Is there a gap in a qutrit chain with the moves 01 ↔ 10 and 11 ↔ 20?

Each site of an infinite chain has the states |0⟩, |1⟩, |2⟩, and H = Σhᵢ, where hᵢ acts on 2 consecutive sites as 3P₁ + 3P₂ + P₃, with orthogonal projectors on
P₁: 3|01⟩ − 2|10⟩
P₂: |11⟩ − 3|20⟩
P₃: the span of |12⟩, |22⟩
Bound Δ, the infimum of the positive spectrum over all finite defects and domain walls between zero-energy states.

All bounds are rounded outwards (lower ones down, upper ones up). The percentage width comes from the printed bounds, as does the percentage after “at least”, which is rounded down.

The moves conserve the count N(1) + 2N(2). Up to period 3, the repeating pattern on which no term acts is 0.

Upper bounds. H maps a finite defect in such patterns only to other shapes and positions of it, and any positive level among these is at least Δ (z is the Bloch phase per step, tried at ±1). A search of hundreds of defects for low levels gave these examples:
- …000 1 000… only hops, in steps of 1. On it 13H = 39 − 18z − 18z⁻¹. At z = 1 this is 3/13.
- …000 22 000… reaches more than 1000 shapes. Keeping 3, 10, 40, 200, 1000 of them, always adding the narrowest neighbour (widths up to 4, 4, 6, 10, 18), and minimizing ⟨H²⟩/⟨H⟩, which ignores zero modes, gives Δ ≤ 1.34, 1.08, 0.305, 0.222, 0.221, the last at z = 1.

On 3 sites, h₁+h₂ splits the strings on which it acts into connected classes:
001 010 100: [[27,−18,0], [−18,39,−18], [0,−18,12]]/13, eigenvalues 0, 21/13, 57/13
011 020 101 110 200: [[309,−117,−180,0,0], [−117,351,0,0,0], [−180,0,390,−180,0], [0,0,−180,159,−117], [0,0,0,−117,351]]/130, eigenvalues 0, 1.34, 2.75, 3.25, 4.66
012 102: [[40,−18], [−18,12]]/13, characteristic polynomial 13x² − 52x + 12, eigenvalues (26 − 2√130)/13, (26 + 2√130)/13
022 (and 3 more with this spectrum): 1
111 120 201 210: [[78,−117,−117,0], [−117,481,0,0], [−117,0,621,−180], [0,0,−180,120]]/130, characteristic polynomial 1300x⁴ − 13000x³ + 35883x² − 19512x + 972, eigenvalues 0.0553, 0.641, 3.91, 5.39
112 202: [[13,−9], [−9,27]]/10, characteristic polynomial 10x² − 40x + 27, eigenvalues (20 − √130)/10, (20 + √130)/10
122 (and 1 more with this spectrum): 2
211 220: [[3,−9], [−9,37]]/10, characteristic polynomial 10x² − 40x + 3, eigenvalues (20 − √370)/10, (20 + √370)/10

Lower bounds. Let εₘ be the least nonzero level of m consecutive terms with open ends. Terms more than 1 apart commute, so their products are ≥ 0, and ‖h‖ ≤ 3. Squaring the block and adding its translates, as Knabe did, then gives Δ ≥ (mεₘ − 3)/(m − 1), which no length below makes positive. More flexibly, a semidefinite program makes Σᵢⱼhᵢhⱼ/(m − |i − j|) − γΣhᵢ/m + Y⊗1 − 1⊗Y ≥ 0 on the block, where Y acts on the excited states of m − 1 terms, within each class of strings that they connect. Over all translates Y cancels and only distant products are missing, so H² ≥ γH and Δ ≥ γ.
m | largest matrix | εₘ ≥ | in the class of | unknowns in Y | γ | seconds
2 | 5 | 0.0553 | 111 | 4 | fails (≈ −1.6) | 0.03
3 | 12 | 0.0385 | 0111 | 38 | fails (≈ −0.086) | 0.07
4 | 30 | 0.0311 | 00012 | 242 | 0.123 | 0.4
5 | 76 | 0.0127 | 000012 | 1537 | 0.185 | 3
6 | 196 | 0.00541 | 0000012 | – | not run | 0.3

What mattered at m = 5. Each version of that inequality is limited by a worst block state (uncertified), whose products at distance 0, 1, … add up to about the best γ, in units of its energy. With Y = 0 it has 2, 7, 17, 30, 44% of its energy on successive terms, whereas Y forces equal shares.
version | % of its energy in the leading parts of h | products by distance | γ
Y = 0 | P₁: 55, P₃: 45 | 2.110, −2.588, ≈0, ≈0, ≈0 | none
no products beyond distance 1 | P₁: 39, P₃: 32, P₂: 29 | 2.360, −2.672 | none
full | P₃: 40, P₁: 31, P₂: 29 | 2.207, −2.197, 0.151, 0.021, 0.004 | 0.185

So 0.185 ≤ Δ ≤ 0.221, a width of 16% of the upper bound. The level ε₆ ≤ 0.00542, with <1, 2, 5, 11, 26, 56% of its energy on successive terms, lies at least 97% below Δ: the ends put it inside the bulk gap.